Lower bounds from spin-reflection positivity for a 12-site piece of the triangular lattice in the attractive Hubbard model

The sites, with one orbital each, lie on a triangular grid:

   1   2
 3       4   5
   6   7   8   9  10
    11          12

The 17 nearest-neighbour bonds are 1–2, 4–5, 6–7–8–9–10, 1–3, 2–4, 3–6, 4–7, 4–8, 5–8, 5–9, 6–11, 7–11, 9–12 and 10–12. The Hamiltonian is H = −t Σ hᵢⱼ + U Σ nᵢ↑nᵢ↓, where hᵢⱼ = Σσ (c†ᵢσ cⱼσ + h.c.) hops along a bond. Here t = 1 and U = −6, so energies are in units of t.

E(N) is the lowest energy of this finite lattice model with N electrons. We certify E(10) and its even neighbours.

Bounds are rounded outwards (lower ones down, upper ones up), unless marked ≈. Differences and percentages come from the printed numbers, and errors marked < are rounded up.

Every multiplet of 10 electrons has a state with five of each spin. Its amplitudes form a 792×792 matrix W, indexed by the up and down occupations a and b. H acts as L(W) = TW + WT + D∘W, where T is the one-body operator for five spinless fermions, ∘ multiplies entries and D(a, b) = −6a·b. So D is minus a Gram matrix.

Replacing a Hermitian W by |W| can't raise that term and changes no other, so some lowest state has W₀ ⪰ 0 (Lieb). If W ≻ 0 and L(W) ⪰ eW, then E(10) tr(W₀W) = tr(W₀L(W)) ≥ e tr(W₀W). This matrix form of Barta's bound needs only 792×792 factorizations for 627,264 amplitudes. The one-electron levels are −3.2808, −2.2419, −1.5717, −1.4095, −0.3908, 0.4992, 0.6427, 1, 1.1643, 1.5736, 1.8548 and 2.1600. W = 1 has L(W) = 2T − 30, so the lowest five give e ≈ 2×(−8.8947) − 30 = −47.7894. The best determinant found gives −34.77134 and a converged Lanczos vector −36.77834. Errors below are measured from the latter, as shares of the correlation energy between the two, 2.00700.

The matrix exp(−βT) is a number-projected BCS state, and multiplying its entries by exp(−gD), a Gutzwiller factor, keeps it positive. With tr W² = 1 and δ = 10⁻⁷ added to the diagonal, the largest e and the Rayleigh quotient bracket E(10) (a dash is below −100):

β | g = 0 | g = 0.05 | g = 0.1 | g = 0.2 | g = 0.3
0.15 | [−41.6, −34.1] | [−42.9, −33.3] | [−43.9, −32.6] | [−45.5, −31.5] | [−46.5, −30.8]
0.3 | [−40.0, −35.6] | [−39.5, −35.2] | [−41.1, −34.4] | [−43.5, −32.8] | [−45.2, −31.6]
0.4 | [−58, −35.7] | [−38.0, −35.83] | [−39.6, −35.2] | [−42.4, −33.5] | [−44.5, −32.1]
0.7 | [–, −34.3] | [−55, −35.90] | [−38.1, −36.32] | [−40.2, −35.0] | [−42.8, −33.2]
1.5 | [–, −31.5] | [−86, −34.3] | [−50, −35.97] | [−41.5, −36.13] | [−41.8, −34.3]
3 | [–, −30.7] | [−100, −33.6] | [−68, −35.4] | [−64, −36.05] | [−64, −34.5]

The best lower bound here, at β = 0.4 and g = 0.05, errs by 61%, and the best upper bound, at β = 0.7 and g = 0.1, by 23%. Lanczos vectors grown from W = 1 needn't be positive, so δ is tuned for their lower bounds.

steps | least eigenvalue of W | δ | E(10) ≥ | error | E(10) ≤ | error
4 | −0.01 | 0.03 | −39.47 | 134% | −35.726 | 52%
8 | −0.009 | 0.03 | −40.17 | 169% | −36.541 | 12%
12 | −0.007 | 0.1 | −42.24 | 272% | −36.719 | 3.0%
16 | −0.006 | 0.1 | −42.86 | 303% | −36.763 | 0.76%
24 | −6×10⁻⁴ | 0.01 | −40.96 | 208% | −36.77768 | 0.033%
32 | −5×10⁻⁵ | 3×10⁻⁴ | −38.93 | 107% | −36.77831 | 0.0015%
48 | 6×10⁻⁷ | 3×10⁻⁶ | −36.89 | 5.6% | −36.77834 | <0.0005%

After 120 Lanczos steps, W's eigenvalues begin 0.602, 0.263, 0.247, 0.228 and 0.205. With δ = 10⁻⁹ it proves −36.77837 ≤ E(10) ≤ −36.77834, in 9.7 s. Other sectors go the same way.

N | size of W | free electrons | E(N) ≥ | E(N) ≤ | E(N) − E(N − 2)
4 | 66 | −11.0454 | −16.3847 | −16.3846 | –
6 | 220 | −14.1888 | −23.6224 | −23.6223 | [−7.2378, −7.2376]
8 | 495 | −17.0078 | −30.5400 | −30.5399 | [−6.9177, −6.9175]
10 | 792 | −17.7894 | −36.7784 | −36.7783 | [−6.2385, −6.2383]
12 | 924 | −16.7910 | −42.4458 | −42.4457 | [−5.6675, −5.6673]
14 | 792 | −15.5056 | −47.8196 | −47.8195 | [−5.3739, −5.3737]

So at N = 10 the next pair costs 0.5708 to 0.5712 more than the last, against 1.7800 for free electrons.